Proving Temple's hypothesis for ¹A₁g, ³Eu and ¹Eu in He₄H⁷⁺ (centred square, R = 0.8 bohr)

Two electrons move in the continuum around fixed nuclei: He(1), He(2), He(3) and He(4) go round a square, at a distance R from H at its centre, where R = 0.8. In atomic units Ĥ = h₁ + h₂ + 1/r₁₂, with h = −∇²/2 − 1/r_H − 2/r_He(1) − 2/r_He(2) − 2/r_He(3) − 2/r_He(4). Energies omit the nuclear repulsion, 4·2/0.8 + 4·4/1.1314 + 2·4/1.6 ≈ 29.142. The point group is D4h, with H at (0, 0, 0) and He(1) at (0.80, 0, 0) and the others placed by symmetry. In each of the sectors ¹A₁g (totally symmetric), ³Eu (transforming like x) and ¹Eu, the levels are E₀ ≤ E₁ ≤ …, with each multiplet counted once. How much repulsion must a bound on E₁ keep for Temple's inequality to bound E₀?

Bounds are rounded outwards (lower ones and ρ down, upper ones up). Gaps and widths come from the printed numbers, and the gaps are rounded up.

For a normalized ψ of K symmetrized correlated Gaussians, λ = ⟨Ĥ⟩ is an upper bound and r = (Ĥ − λ)ψ is the residual. If λ < ρ ≤ E₁, then (Ĥ − E₀)(Ĥ − ρ) ≥ 0, which gives Temple's E₀ ≥ λ − ‖r‖²/(ρ − λ). Even with half its kinetic energy, h is certified to stay above −11.6. So with T the electrons' kinetic energy and any s > 0, Ĥ + c ≥ (T + s)/2 for c = 23.2 + s/2. Dividing the product by Ĥ + c discounts the residual's short wavelengths, and gives the weighted bound E₀ ≥ λ − μ(ρ + c)/(ρ − λ) for a certified μ ≥ 2⟨r|(T + s)⁻¹|r⟩. Both norms are rounded up far enough to cover the rounding of λ.

The states of h below −2 are counted by the eigenvalues above 1 of its Birman–Schwinger kernel. Expanding that in 1925 Sturmians, with a bound on the rest, shows that eigenvalue number 29 is at most 0.964, so there are only 28: 5×a₁g + 5×eu + 2×b₁g + 3×a₂u + 2×b₂g + 2×eg + b₂u + b₁u. Gaussian orbitals |i⟩ approximate those, and 2×a₁g + 2×eu + b₂g + eg more, marked °, allow for correlation. Bounds on their residuals prove h ≥ Σ eᵢ|i⟩⟨i| − 2(1 − P), where P projects on all 37. These are the main ones used below, with their radius about the centre of charge, their mean inverse distance from each kind of centre (which shows where they sit) and their e:

orbital | √⟨r²⟩ | ⟨1/r_H⟩ | ⟨1/r_He(1)⟩ | e
1a₁g | 0.745 | 1.91 | 1.27 | −9.585
1eu | 0.974 | 1.23 | 1.25 | −7.361
1b₁g | 1.14 | 1.02 | 1.24 | −5.595
2a₁g | 1.4 | 1.35 | 0.88 | −4.847
3a₁g | 1.6 | 0.78 | 0.73 | −3.828
2eu | 2.0 | 0.67 | 0.64 | −3.497
3eu | 1.9 | 0.64 | 0.67 | −2.797
2b₁g | 2.4 | 0.52 | 0.56 | −2.724
5eu | 3.4 | 0.42 | 0.40 | −2.072
7eu° | 2.1 | 1.12 | 0.89 | −0.674

Without repulsion a configuration has its bare energy, the sum of its e. A state with an electron outside P is only known to lie above −9.585 − 2 = −11.585, a ceiling on every bound from these orbitals. Bazley's projection restores part of the repulsion: by Cauchy–Schwarz, 1/r₁₂ is at least the operator that is (Q r₁₂ Q)⁻¹ on a set Q of configurations and 0 elsewhere, so that replacement lowers every level. A bound is set either by an eigenvalue of the matrix inside Q or by something left outside. Q starts from the lowest two configurations. Each later step adds the lowest one outside if that holds the bound down, and otherwise the one that gains most at that step. The first few give a certificate: with their bare energies D on a diagonal and a rounded matrix M ≥ Q r₁₂ Q, completing squares in D + M⁻¹ − x leaves as many negative ones as there are eigenvalues below x. That is done with the exact M⁻¹ and shown rounded, without terms under 0.0005, and rounding M and x can leave it a little below the table's row for the same configurations. The conclusions use each table's last row, and not these short certificates. Each table also shows how far below λ the two bounds on E₀ fall with that ρ, rounded up.

¹A₁g has 7·8/2 (a₁g⊗a₁g) + 7·8/2 (eu⊗eu) + 2·3/2 (b₁g⊗b₁g) + 3·4/2 (a₂u⊗a₂u) + 3·4/2 (b₂g⊗b₂g) + 3·4/2 (eg⊗eg) + 1·2/2 (b₂u⊗b₂u) + 1·2/2 (b₁u⊗b₁u) = 79 configurations. With K = 128 (110 s), λ = −17.9163177, ‖r‖² = 0.167, s = 5, c = 25.7 and μ = 8.37×10⁻⁶.

added to Q | its bare energy | ρ set by | ρ | ρ − λ | Temple gap | weighted gap
nothing |  | (1eu)² | −14.722 | 3.1943177 | 0.0523 | 0.0000288
(1a₁g)² | −9.585 − 9.585 = −19.170 | (1eu)² | −14.722 | 3.1943177 | 0.0523 | 0.0000288
(1eu)² | −7.361 − 7.361 = −14.722 | 1a₁g 2a₁g | −14.432 | 3.4843177 | 0.0480 | 0.0000271
1a₁g 2a₁g | −9.585 − 4.847 = −14.432 | Q's matrix | −13.879 | 4.0373177 | 0.0414 | 0.0000246
1eu 2eu | −7.361 − 3.497 = −10.858 | Q's matrix | −13.847 | 4.0693177 | 0.0411 | 0.0000244
(1b₁g)² | −5.595 − 5.595 = −11.190 | Q's matrix | −13.822 | 4.0943177 | 0.0408 | 0.0000243
(2a₁g)² | −4.847 − 4.847 = −9.694 | Q's matrix | −13.811 | 4.1053177 | 0.0407 | 0.0000243
all 79 |  | Q's matrix | −13.721 | 4.1953177 | 0.0399 | 0.0000239

Dropping the repulsion already gives ρ > λ. For the first three, with x = −13.88:

rows of M | rows of M⁻¹, to four decimals | diagonal of D + M⁻¹ − x
0.967  −0.268  −0.266 | 1.1423  0.2124  0.1791 | −4.1477
−0.268  1.226  0.255 | 0.2124  0.8874  −0.1218 | 0.0454
−0.266  0.255  1.394 | 0.1791  −0.1218  0.7738 | 0.2218

The quadratic form is about −4.148(v₁ − 0.051v₂ − 0.043v₃)² + 0.230(v₃ − 0.491v₂)² + 0.0011v₂². Outside Q nothing is below 1a₁g 3a₁g at −13.413, so E₁ ≥ −13.88, against the table's −13.879.

³Eu has 7·7 (a₁g⊗eu) + 7·2 (eu⊗b₁g) + 7·3 (eu⊗b₂g) + 3·3 (a₂u⊗eg) + 3·1 (eg⊗b₂u) + 3·1 (eg⊗b₁u) = 99 configurations. With K = 128 (51 s), λ = −16.103345, ‖r‖² = 0.335, s = 5, c = 25.7 and μ = 3.66×10⁻⁵.

added to Q | its bare energy | ρ set by | ρ | ρ − λ | Temple gap | weighted gap
nothing |  | 1a₁g 2eu | −13.082 | 3.021345 | 0.111 | 0.000153
1a₁g 1eu | −9.585 − 7.361 = −16.946 | 1a₁g 2eu | −13.082 | 3.021345 | 0.111 | 0.000153
1a₁g 2eu | −9.585 − 3.497 = −13.082 | 1eu 1b₁g | −12.956 | 3.147345 | 0.107 | 0.000149
1eu 1b₁g | −7.361 − 5.595 = −12.956 | Q's matrix | −12.573 | 3.530345 | 0.0949 | 0.000137
1a₁g 5eu | −9.585 − 2.072 = −11.657 | Q's matrix | −12.559 | 3.544345 | 0.0946 | 0.000136
1a₁g 7eu° | −9.585 − 0.674 = −10.259 | Q's matrix | −12.541 | 3.562345 | 0.0941 | 0.000136
1eu 2b₁g | −7.361 − 2.724 = −10.085 | Q's matrix | −12.538 | 3.565345 | 0.0940 | 0.000136
all 99 |  | Q's matrix | −12.522 | 3.581345 | 0.0936 | 0.000135

Dropping the repulsion already gives ρ > λ. For the first three, with x = −12.574:

rows of M | rows of M⁻¹, to four decimals | diagonal of D + M⁻¹ − x
1.323  −0.184  −0.162 | 0.7752  0.0702  0.0784 | −3.5968
−0.184  1.996  0.031 | 0.0702  0.5075  −0.0028 | −0.0005
−0.162  0.031  1.575 | 0.0784  −0.0028  0.6430 | 0.2610

The quadratic form is about −3.597(v₁ − 0.020v₂ − 0.022v₃)² + 0.263(v₃ − 0.005v₂)² + 0.0009v₂². Outside Q nothing is below 1a₁g 3eu at −12.382, so E₁ ≥ −12.574, against the table's −12.573.

¹Eu has 7·7 (a₁g⊗eu) + 7·2 (eu⊗b₁g) + 7·3 (eu⊗b₂g) + 3·3 (a₂u⊗eg) + 3·1 (eg⊗b₂u) + 3·1 (eg⊗b₁u) = 99 configurations. With K = 128 (46 s), λ = −15.656484, ‖r‖² = 0.366, s = 5, c = 25.7 and μ = 5.61×10⁻⁵.

added to Q | its bare energy | ρ set by | ρ | ρ − λ | Temple gap | weighted gap
nothing |  | 1a₁g 2eu | −13.082 | 2.574484 | 0.143 | 0.000275
1a₁g 1eu | −9.585 − 7.361 = −16.946 | 1a₁g 2eu | −13.082 | 2.574484 | 0.143 | 0.000275
1a₁g 2eu | −9.585 − 3.497 = −13.082 | 1eu 1b₁g | −12.956 | 2.700484 | 0.136 | 0.000265
1eu 1b₁g | −7.361 − 5.595 = −12.956 | Q's matrix | −12.560 | 3.096484 | 0.119 | 0.000239
1a₁g 5eu | −9.585 − 2.072 = −11.657 | Q's matrix | −12.543 | 3.113484 | 0.118 | 0.000238
1a₁g 7eu° | −9.585 − 0.674 = −10.259 | Q's matrix | −12.520 | 3.136484 | 0.117 | 0.000236
1eu 2a₁g | −7.361 − 4.847 = −12.208 | Q's matrix | −12.516 | 3.140484 | 0.117 | 0.000236
all 99 |  | Q's matrix | −12.495 | 3.161484 | 0.116 | 0.000235

Dropping the repulsion already gives ρ > λ. For the first three, with x = −12.561:

rows of M | rows of M⁻¹, to four decimals | diagonal of D + M⁻¹ − x
0.944  −0.225  −0.219 | 1.1378  0.1260  0.2090 | −3.2472
−0.225  1.984  0.029 | 0.1260  0.5182  0.0107 | −0.0028
−0.219  0.029  1.175 | 0.2090  0.0107  0.8897 | 0.4947

The quadratic form is about −3.247(v₁ − 0.039v₂ − 0.064v₃)² + 0.508(v₃ + 0.037v₂)² + 0.0014v₂². Outside Q nothing is below 1a₁g 3eu at −12.382, so E₁ ≥ −12.561, against the table's −12.560.

Below, E₀ is enclosed by λ and the smallest gap. Separate Ritz calculations bound E₁ from above. The width of E₀'s enclosure is given relative to the ionization energy (the ion's ground energy, from a separate trial function, less this level's upper bound: −9.584 + 17.916 = 8.332 for ¹A₁g, −9.584 + 16.103 = 6.519 for ³Eu, −9.584 + 15.656 = 6.072 for ¹Eu).

sector | leading configurations of E₀ → E₁ (uncertified) | E₀ | width | E₁ | E₁ − E₀
¹A₁g | (1a₁g)² (98%) → (1eu)² (77%) | [−17.9163416, −17.9163177] | 0.00029% | [−13.721, −13.634] | [4.195, 4.283]
³Eu | 1a₁g 1eu (over 99%) → 1a₁g 2eu (98%) | [−16.103480, −16.103345] | 0.0021% | [−12.522, −12.509] | [3.581, 3.595]
¹Eu | 1a₁g 1eu (98%) → 1a₁g 2eu (94%) | [−15.656719, −15.656484] | 0.0039% | [−12.495, −12.470] | [3.161, 3.187]

The second Ritz value of ψ's Gaussians, −13.623 in ¹A₁g, −12.422 in ³Eu and −12.396 in ¹Eu, is above E₁ and would be a false ρ. The lowest triplet is ³Eu, as the same methods give ³B₁g ≥ −14.348, ³A₂u ≥ −14.294, ³A₂g ≥ −13.887 and at least −13.682 in every other sector.